Ground-state positivity for a Kitaev–Γ model on an open chain of three sites

Each site has a spin ½ with Pauli matrices X, Y, Z, and a string is a product of these. Without a trial state, bound ⟨O⟩ from below in every ground state, for
  (a) H = −4Z₁Z₂ − 4X₂X₃ − X₁Y₂ − Y₁X₂ − Y₂Z₃ − Z₂Y₃
    O = Z₁Z₂
  (b) H = −2X₁X₂ − 2Z₂Z₃ − Y₁Z₂ − Z₁Y₂ − X₂Y₃ − Y₂X₃
    O = Y₂X₃

Lower bounds are rounded down. Percentages come from the rounded numbers as printed.

(a) No operator A can lower a ground state's energy E₀, so ⟨A†[H, A]⟩ = ⟨A†(H − E₀)A⟩ ≥ 0. Write Re for the Hermitian part. A commutator with H has mean 0 in any eigenstate. Take
  A₁ = 5X₁X₂X₃ + 4Y₂ − 5iZ₁X₂
    [H, A₁] = 32iZ₁X₂ − 40Y₂ − 10X₁ − 22iZ₂X₃ + 10iZ₁X₃ − 8iY₁Z₂ + 10Z₁Z₂Z₃ + 8iX₂Y₃ − 10Z₁Y₂Y₃
    Re(A₁†[H, A₁]) = −320 + 328Z₁Z₂ + 160Y₁X₃ − 12X₂X₃ − 190X₁Y₂ + 132Y₁X₂ + 50Y₂Z₃ + 82Z₂Y₃ − 40X₁Z₃ − 80Z₁Y₃
  A₂ = 4Z₁Y₂ − 5iX₂ − 3iY₁Y₂Z₃
    [H, A₂] = 32iX₂ − 40Z₁Y₂ − 32iZ₁Z₂X₃ + 8iY₁ + 10X₁Z₂ − 6Z₁Z₃ + 4Z₂Z₃ + 8iZ₁X₂Y₃ − 10Y₂Y₃
    Re(A₂†[H, A₂]) = −320 + 328Z₁Z₂ + 128X₂X₃ + 100X₁Y₂ − 92Y₁X₂ − 28Y₂Z₃ + 82Z₂Y₃ − 80Z₁Y₃ + 120X₁Z₃ − 30Y₁X₃
  A₃ = 2Y₂Z₃ − 3iZ₁X₂Z₃ − 4Z₂Y₃ − 2iY₁Z₂Z₃ + 3X₂X₃
    [H, A₃] = 16iZ₁X₂Z₃ − 20Y₂Z₃ + 24Z₁Y₃ + 10X₁Z₃ − 24iZ₁Y₂X₃ − 8iY₁Y₂Y₃ − 4iY₁Z₂Z₃ + 8iX₁X₂Y₃ + 6iX₁Z₂X₃ − 4Y₁X₃ + 6Z₁Z₂ − 4Y₁X₂
    Re(A₃†[H, A₃]) = −80 + 88Z₁Z₂ + 90X₁Y₂ + 60Z₁Y₃ + 136X₂X₃ − 68Y₁X₃ + 26Y₂Z₃ − 42Y₁X₂ − 124Z₂Y₃ − 72X₁Z₃
  i[H, Z₁Y₂X₃]/2 = −4X₂X₃ + 4Z₁Z₂ − Y₁X₃ + Z₁Y₃, whose mean is 0
  i[H, Z₁X₂Z₃]/2 = 4Y₂Z₃ − 4Z₁Y₃ + X₁Z₃ − Z₁Z₂, whose mean is 0
Let W = Re(A₁†[H, A₁]) + Re(A₂†[H, A₂]) + Re(A₃†[H, A₃]) + 60(i[H, Z₁Y₂X₃]/2) − 10(i[H, Z₁X₂Z₃]/2), and compare it with O term by term:
operator | coefficient in W | in 994·O
Z₁Z₂ | 328 + 328 + 88 + 60·4 − 10·(−1) = 994 | 994
Y₁X₃ | 160 − 30 − 68 + 60·(−1) = 2 | 0
X₂X₃ | −12 + 128 + 136 + 60·(−4) = 12 | 0
X₁Y₂ | −190 + 100 + 90 = 0 | 0
Y₁X₂ | 132 − 92 − 42 = −2 | 0
Y₂Z₃ | 50 − 28 + 26 − 10·4 = 8 | 0
Z₂Y₃ | 82 + 82 − 124 = 40 | 0
X₁Z₃ | −40 + 120 − 72 − 10 = −2 | 0
Z₁Y₃ | −80 − 80 + 60 + 60 − 10·(−4) = 0 | 0
1 | −320 − 320 − 80 = −720 | 0
So 994·O = W + 720 − 2Y₁X₃ − 12X₂X₃ + 2Y₁X₂ − 8Y₂Z₃ − 40Z₂Y₃ + 2X₁Z₃. As ⟨W⟩ ≥ 0 and no string's mean exceeds 1 in size, ⟨O⟩ ≥ (720 − 2 − 12 − 2 − 8 − 40 − 2)/994 = 327/497 ≥ 0.6579.

Numerically (uncertified) the least mean is 0.700, of which the bound proves 94%.

(b) Take
  A₁ = 3Z₂ − 5iX₂X₃ − 11Z₃ − 4Y₁ + iY₂Y₃
    [H, A₁] = 4iX₁Y₂ + 10iZ₁X₂ + 4X₁Z₂Y₃ − 16iY₂Y₃ + 12Z₂ + 16iX₂X₃ − 10Y₁Y₂X₃ − 2Y₁X₂Y₃ + 10Z₁Z₂X₃ + 12Z₃
    Re(A₁†[H, A₁]) = −192 + 56X₁X₂ + 4Z₁Y₂ + 16X₁Y₃ + 4Y₁Z₂ − 28Y₁Z₃ − 20Z₁X₃ + 208X₂Y₃ − 192Z₂Z₃ + 240Y₂X₃
  A₂ = 3X₁X₂ − 2iX₁Z₂X₃ + 3iX₁Y₂Z₃ + Z₁Y₂ + Y₁Z₂ + 3X₁Y₃
    [H, A₂] = 8Y₂X₃ + 12Z₂Z₃ − 18iX₁Y₂Z₃ − 14X₁Y₃ − 16X₁X₂ + 4iZ₁X₂Z₃ + 6Y₁Z₃ + 18iX₁Z₂X₃ + 4Z₁X₃ + 4iZ₁Z₂Y₃ − 2iY₁X₂X₃ − 4iY₁Y₂Y₃
    Re(A₂†[H, A₂]) = −180 + 52X₁X₂ + 10Z₁Y₂ − 8Y₁Z₂ + 40X₁Y₃ + 194Z₂Z₃ − 188X₂Y₃ + 22Y₁Z₃ + 188Y₂X₃ + 2Z₁X₃
  i[H, X₁Z₂X₃]/2 = −2Y₂X₃ + 2X₁Y₃ − Z₁X₃ + X₁X₂, whose mean is 0
  i[H, Y₁X₂X₃]/2 = 2Z₁X₃ + Y₂X₃ − Y₁Z₃ − Y₁Z₂, whose mean is 0
Let W = Re(A₁†[H, A₁]) + Re(A₂†[H, A₂]) − 28(i[H, X₁Z₂X₃]/2) − 5(i[H, Y₁X₂X₃]/2):
operator | in W | in 479·O
Y₂X₃ | 240 + 188 − 28·(−2) − 5 = 479 | 479
X₁X₂ | 56 + 52 − 28 = 80 | 0
Z₁Y₂ | 4 + 10 = 14 | 0
X₁Y₃ | 16 + 40 − 28·2 = 0 | 0
Y₁Z₂ | 4 − 8 − 5·(−1) = 1 | 0
Y₁Z₃ | −28 + 22 − 5·(−1) = −1 | 0
Z₁X₃ | −20 + 2 − 28·(−1) − 5·2 = 0 | 0
X₂Y₃ | 208 − 188 = 20 | 0
Z₂Z₃ | −192 + 194 = 2 | 0
1 | −192 − 180 = −372 | 0
So 479·O = W + 372 − 80X₁X₂ − 14Z₁Y₂ − Y₁Z₂ + Y₁Z₃ − 20X₂Y₃ − 2Z₂Z₃. Thus ⟨O⟩ ≥ (372 − 80 − 14 − 1 − 1 − 20 − 2)/479 = 254/479 ≥ 0.5302.

Numerically the least mean is 0.615, of which the bound proves 86%.